The 6gπ level of OH⁸⁺ at R = 3 bohr

An electron in ℝ³ has H = −½Δ − 8/r_A − 1/r_B in atomic units, with A and B fixed 3 apart. In ξ = (r_A+r_B)/3 and η = (r_B−r_A)/3, 6gπ has axial angular momentum m = 1, one node in ξ and 3 nodes in η. We enclose the 6gπ eigenvalue E.

Bounds are rounded outwards (lower ones down, upper ones up). Gaps and percentages come from the printed numbers, unless stated otherwise.

At R = 0 the level is the 6g state of charge 9, at −9/8. 3pπ, 4dπ, 5fπ and 6gπ never cross, so at large R they end at −32/9 (n = 3 on A), −2 (n = 4 on A), −32/25 (n = 5 on A) and −8/9 (n = 6 on A), 6gπ with parabolic numbers n₁ = 1, n₂ = 3.

With E = −(2/9)p², 2r_Ar_B(H−E) splits into
X = −∂(ξ²−1)∂ + 1/(ξ²−1) + p²(ξ²−1) − 27ξ on ξ > 1 and Y = −∂(1−η²)∂ + 1/(1−η²) + p²(1−η²) − 21η on |η| < 1.
Let α be X's second eigenvalue, and β Y's fourth. Both grow with p, and they cancel at the p of 6gπ. So any p and λ with α ≥ λ ≥ −β prove E ≥ −(2/9)p², and the reverse inequalities prove the reverse.

For a lower bound take p = 2.33 and λ = −24.4, and put ν = 27/2p = 1350/233 and x = 4.66(ξ−1). Expand in Laguerre functions, f = √x e^(−x/2) Σ cₖLₖ⁽¹⁾(x), whose squared norms go as the binomials C(k+1,1). X is the diagonal 9.32(k+1) − ν(ν−1) − 27, plus D†D with D = x d/dx + x/2 − 1117/233, minus 2.33/(x+9.32). D†D is a sum of squares that link neighbouring k. The last term is −1/4 plus more squares, since f²x/(x+9.32) is the minimum of (f−d)² + xd²/9.32 over a second series d with coefficients dₖ. Dropping the squares that reach k ≥ 4 can only lower X + 24.4. It leaves a diagonal tail ≥ 15.9 and this form, exact in the proof and rounded here:
−21.31c₀² − 23.97c₁² − 7.999c₂² + 26.61c₃² + (4.294c₀ + 2c₁)² + 2(3.294c₁ + 3c₂)² + 3(2.294c₂ + 4c₃)² + 0.25(c₀ − d₀)² + 0.5(c₁ − d₁)² + 0.75(c₂ − d₂)² + (c₃ − d₃)² + 0.05365(d₀ − d₁)² + 0.1609(d₁ − d₂)² + 0.3219(d₂ − d₃)².
Gaussian elimination, here and below on the exact form, gives the pivots 0.304 (d₀), −2.82 (c₀), 0.706 (d₁), 27.8 (c₁), 1.20 (d₂), 12.1 (c₂), 1.23 (d₃), 12.8 (c₃). Each negative one counts an eigenvalue under λ, and with one negative pivot, α ≥ −24.4.

On series Σ (2l+1)uₗPₗ⁽¹⁾(η) of associated Legendre functions, Y − 24.4 has the form Σ C(l+1,2)[(2l+1)(l²+l−45.4)uₗ² + 21(l+2)(uₗ−uₗ₊₁)² + 5.4289(l+2)(l+3)(uₗ−uₗ₊₂)²/(2l+3)]. Dropping the squares that reach l ≥ 8 leaves a tail ≥ 26.6 and this symmetric 7×7 band matrix:
l | diagonal | to l+1 | to l+2 | pivot
1 | −54.17 | −63 | −13.03 | −54.2
2 | −229.5 | −252 | −46.53 | −156
3 | −399.2 | −630 | −108.6 | −36.9
4 | −142.2 | −1260 | −207.3 | 8348
5 | 1383 | −2205 | −350.8 | 1685
6 | 5012 | −3528 | – | 2146
7 | 8331 | – | – | 858
With 3 negative pivots, β ≥ 24.4 and E ≥ −(2/9)(2.33)² ≥ −1.207.

For an upper bound keep every square, but set the coefficients with k ≥ 4 or l ≥ 8 to zero, which can only raise α and β. At p = 2.28, λ = −25.08 and ν = 225/38, X + 25.08 gives
−22.19c₀² − 26.14c₁² − 11.84c₂² + 20.69c₃² + (4.421c₀ + 2c₁)² + 2(3.421c₁ + 3c₂)² + 3(2.421c₂ + 4c₃)² + 4(1.421c₃)² + 0.25(c₀ − d₀)² + 0.5(c₁ − d₁)² + 0.75(c₂ − d₂)² + (c₃ − d₃)² + 0.05482(d₀ − d₁)² + 0.1645(d₁ − d₂)² + 0.3289(d₂ − d₃)² + 0.5482d₃²,
with pivots 0.305 (d₀), −2.60 (c₀), 0.710 (d₁), 31.3 (c₁), 1.20 (d₂), 10.7 (c₂), 1.78 (d₃), −1.51 (c₃), so α < −25.08. Y − 25.08 gives Σ C(l+1,2)[(2l+1)(l²+l−46.08)uₗ² + 21(l+2)(uₗ−uₗ₊₁)² + 5.1984(l+2)(l+3)(uₗ−uₗ₊₂)²/(2l+3)]:
l | diagonal | to l+1 | to l+2 | pivot
1 | −56.76 | −63 | −12.48 | −56.8
2 | −241.6 | −252 | −44.56 | −172
3 | −432.9 | −630 | −104.0 | −99.9
4 | −214.2 | −1260 | −198.5 | 3030
5 | 1252 | −2205 | −335.9 | 1212
6 | 5342 | −3528 | – | 1157
7 | 14093 | – | – | −890
With 4 negative pivots, β < 25.08 and E < −1.155.

Keeping N Laguerre and L Legendre terms, and tuning p, gives these bounds on E. The spreads are the distances between the two bounds on α, and on β, at the true p.
N | L | α spread | β spread | lower | upper | gap/(−E) | time
0 | 0 | – | – | −4.21 | none | – | 7 ms
3 | 5 | 2 | 6 | −1.42 | −1.00 | 36% | 10 ms
4 | 7 | 0.1 | 0.6 | −1.191 | −1.157 | 2.9% | 10 ms
5 | 9 | 0.0003 | 0.004 | −1.16342 | −1.16322 | 0.017% | 10 ms
5 | 11 | 0.0003 | 6×10⁻⁶ | −1.163250 | −1.163234 | 0.0014% | 9 ms
6 | 11 | 1×10⁻⁶ | 6×10⁻⁶ | −1.16324252 | −1.16324222 | 2.6×10⁻⁵% | 10 ms
8 | 13 | 8×10⁻¹⁰ | 3×10⁻⁹ | −1.16324225886 | −1.16324225871 | 1.3×10⁻⁸% | 9 ms
The first row, with no squares, solves 8p + 13.5/p − 182.25/p² = 28.25. With long cuts but one whole group of squares omitted, the bound is −2.79 without 21(1−η) (140% too low), −1.60 without D†D (38% too low), −1.33 without p²(1−η²) (14% too low) and −1.1665 without the differences of the dₖ (0.28% too low).

Uncertified, the eigenfunctions of X and Y for 6gπ have ⟨ξ⟩ = 2.138, ⟨ξ²⟩ = 5.625, ⟨η⟩ = −0.178 and ⟨η²⟩ = 0.439. So ⟨1/r_A⟩ = (2/3)(2.138 − 0.178)/(5.625 − 0.439) = 0.252, ⟨1/r_B⟩ = (2/3)(2.138 + 0.178)/(5.625 − 0.439) = 0.298. Their unrounded values give ⟨−½Δ⟩ = 1.15 and, by the virial theorem, dE/dR = 0.0042.

Changing the number of ξ nodes from 1, cuts that reach a gap of 0.01% before rounding give:
level | ξ, η nodes | p | N | L | E
5gπ | 0, 3 | 2.8 | 4 | 10 | [−1.7006, −1.7005]
6gπ | 1, 3 | 2.3 | 5 | 10 | [−1.1633, −1.1632]
7gπ | 2, 3 | 2.0 | 6 | 10 | [−0.84788, −0.84784]
8gπ | 3, 3 | 1.7 | 8 | 9 | [−0.64604, −0.64600]
9gπ | 4, 3 | 1.5 | 12 | 9 | [−0.50879, −0.50876]
Written as −81/(2(n−δ)²), their midpoints have the quantum defects δ ≈ 0.120, 0.099, 0.089, 0.082 and 0.078.